Testing whether energies add for a linear rotor in an axial field

(a) A linear rotor has H = L² + V with V = −2 cos θ − 4 cos²θ, in units of its rotational constant. E₀ is its lowest energy. The ground state has no node, so work among functions of θ alone. Here ∇²ψ = ψ″ + ψ′ cot θ, with weight sin θ. With c = cos θ ∈ [−1, 1], V = −4c² − 2c. Let e₁ and e₂ be the corresponding energies with V replaced by V₁ = −2c and by V₂ = −4c². Prove or refute the claim E₀ ≥ e₁ + e₂.
(b) As in (a), with V = −2 cos θ − 6 cos²θ (which becomes −6c² − 2c) and V₂ = −6c².
(c) As in (a), with V = −2 cos θ − 10 cos²θ (which becomes −10c² − 2c) and V₂ = −10c².

Bounds are rounded outwards (lower ones down, upper ones up). Percentages and bounds on e₁ + e₂ come from the rounded numbers as printed.

(a) Adding the two Hamiltonians counts the kinetic energy twice, so the claim is not automatic. For real W(θ), integrating ‖ψ′ + Wψ‖² by parts gives H = A†A + U, with A = d/dθ + W and U = V + div W − W², where div W = W′ + W cot θ. As A†A ≥ 0, H ≥ inf U, and a number lies under U if the difference can be written with no negative term.

For V₁. With W = a sin θ, U = a²c² + (2a − 2)c − a², and inf U is largest near a = 0.725. For W = (3/4) sin θ,
  div W = 3c/2 and W² = 9/16 − 9c²/16
  U = 9c²/16 − c/2 − 9/16
  U + 27/40 = 9c²/16 − c/2 + 9/80 = (9/16)(c − 4/9)² + 1/720 ≥ 0
so e₁ ≥ −27/40 > −0.68.

For V₂. With W = (bc³ + ac) sin θ, U = b²c⁸ + (2ab − b²)c⁶ + (a² − 2ab + 5b)c⁴ + (−a² + 3a − 3b − 4)c² − a, and inf U is largest near a = 1.53 and b = −0.339. For W = (3c/2 − 3c³/10) sin θ,
  div W = −3c⁴/2 + 27c²/5 − 3/2 and W² = −9c⁸/100 + 99c⁶/100 − 63c⁴/20 + 9c²/4
  U = 9c⁸/100 − 99c⁶/100 + 33c⁴/20 − 17c²/20 − 3/2
  U + 33/20 = (c² − 1/3)²[(1 − c²)(21/25 − 9c²/100) + 67/650] + (1/13)(c² − 23/30)² ≥ 0
so e₂ ≥ −33/20 = −1.65.

For V. Take ψ = 1 + 2c + 2c², so that ψ′ = (−4c − 2) sin θ. Averaging over the normalized measure, ⟨cⁿ⁺²⟩/⟨cⁿ⟩ = (n + 1)/(n + 3) and odd moments vanish, so ⟨c²⟩ = 1/3, ⟨c⁴⟩ = 1/5 and ⟨c⁶⟩ = 1/7. Then
  norm = ⟨4c⁴ + 8c³ + 8c² + 4c + 1⟩ = 4/5 + 8/3 + 1 = 67/15
  kinetic = ⟨−16c⁴ − 16c³ + 12c² + 16c + 4⟩ = −16/5 + 4 + 4 = 24/5
  potential = ⟨−16c⁶ − 40c⁵ − 48c⁴ − 32c³ − 12c² − 2c⟩ = −16/7 − 48/5 − 4 = −556/35
and E₀ ≤ (24/5 − 556/35)/(67/15) = −1164/469 < −2.48.

So E₀ ≤ −2.48 < −2.33 ≤ e₁ + e₂, and the claim is false. Numerically (uncertified) e₁ ≈ −0.557, e₂ ≈ −1.594 and E₀ ≈ −2.557, so the sum is off by 12% of the zero-point energy (3.44).

(b) For V₁. With W = a sin θ, U = a²c² + (2a − 2)c − a², and inf U is largest near a = 0.725. For W = (2/3) sin θ,
  div W = 4c/3 and W² = 4/9 − 4c²/9
  U = 4c²/9 − 2c/3 − 4/9
  U + 25/36 = 4c²/9 − 2c/3 + 1/4 = (4/9)(c − 3/4)² ≥ 0
so e₁ ≥ −25/36 > −0.70.

For V₂. With W = (bc³ + ac) sin θ, U = b²c⁸ + (2ab − b²)c⁶ + (a² − 2ab + 5b)c⁴ + (−a² + 3a − 3b − 6)c² − a, and inf U is largest near a = 2.29 and b = −0.629. For W = (13c/6 − c³/2) sin θ,
  div W = −5c⁴/2 + 8c² − 13/6 and W² = −c⁸/4 + 29c⁶/12 − 247c⁴/36 + 169c²/36
  U = c⁸/4 − 29c⁶/12 + 157c⁴/36 − 97c²/36 − 13/6
  U + 11/4 = (c² − 1/2)²[(1 − c²)(23/12 − c²/4) + 31/144] + (29/576 − c²/48) ≥ 0
so e₂ ≥ −11/4 = −2.75.

For V. Take ψ = 1 + 3c + 3c², so that ψ′ = (−6c − 3) sin θ. Averaging over the normalized measure, ⟨cⁿ⁺²⟩/⟨cⁿ⟩ = (n + 1)/(n + 3) and odd moments vanish, so ⟨c²⟩ = 1/3, ⟨c⁴⟩ = 1/5 and ⟨c⁶⟩ = 1/7. Then
  norm = ⟨9c⁴ + 18c³ + 15c² + 6c + 1⟩ = 9/5 + 5 + 1 = 39/5
  kinetic = ⟨−36c⁴ − 36c³ + 27c² + 36c + 9⟩ = −36/5 + 9 + 9 = 54/5
  potential = ⟨−54c⁶ − 126c⁵ − 126c⁴ − 66c³ − 18c² − 2c⟩ = −54/7 − 126/5 − 6 = −1362/35
and E₀ ≤ (54/5 − 1362/35)/(39/5) = −328/91 < −3.60.

So E₀ ≤ −3.60 < −3.45 ≤ e₁ + e₂, and the claim is false. Numerically (uncertified) e₁ ≈ −0.557, e₂ ≈ −2.600 and E₀ ≈ −3.756, so the sum is off by 14% of the zero-point energy (4.24).

(c) For V₁. With W = a sin θ, U = a²c² + (2a − 2)c − a², and inf U is largest near a = 0.725. For W = (2/3) sin θ,
  div W = 4c/3 and W² = 4/9 − 4c²/9
  U = 4c²/9 − 2c/3 − 4/9
  U + 25/36 = 4c²/9 − 2c/3 + 1/4 = (4/9)(c − 3/4)² ≥ 0
so e₁ ≥ −25/36 > −0.70.

For V₂. With W = (bc³ + ac) sin θ, U = b²c⁸ + (2ab − b²)c⁶ + (a² − 2ab + 5b)c⁴ + (−a² + 3a − 3b − 10)c² − a, and inf U is largest near a = 3.53 and b = −1.11. For W = (19c/5 − 7c³/5) sin θ,
  div W = −7c⁴ + 78c²/5 − 19/5 and W² = −49c⁸/25 + 63c⁶/5 − 627c⁴/25 + 361c²/25
  U = 49c⁸/25 − 63c⁶/5 + 452c⁴/25 − 221c²/25 − 19/5
  U + 26/5 = (1 − c²)[(c² − 2/5)²(1721/375 − 49c²/25) + (1681/375)(c² − 79/205)²] ≥ 0
so e₂ ≥ −26/5 = −5.2.

For V. Take ψ = 1 + 4c + 5c², so that ψ′ = (−10c − 4) sin θ. Averaging over the normalized measure, ⟨cⁿ⁺²⟩/⟨cⁿ⟩ = (n + 1)/(n + 3) and odd moments vanish, so ⟨c²⟩ = 1/3, ⟨c⁴⟩ = 1/5 and ⟨c⁶⟩ = 1/7. Then
  norm = ⟨25c⁴ + 40c³ + 26c² + 8c + 1⟩ = 5 + 26/3 + 1 = 44/3
  kinetic = ⟨−100c⁴ − 80c³ + 84c² + 80c + 16⟩ = −20 + 28 + 16 = 24
  potential = ⟨−250c⁶ − 450c⁵ − 340c⁴ − 132c³ − 26c² − 2c⟩ = −250/7 − 68 − 26/3 = −2360/21
and E₀ ≤ (24 − 2360/21)/(44/3) = −464/77 < −6.02.

So E₀ ≤ −6.02 < −5.90 ≤ e₁ + e₂, and the claim is false. Numerically (uncertified) e₁ ≈ −0.557, e₂ ≈ −4.977 and E₀ ≈ −6.416, so the sum is off by 16% of the zero-point energy (5.58).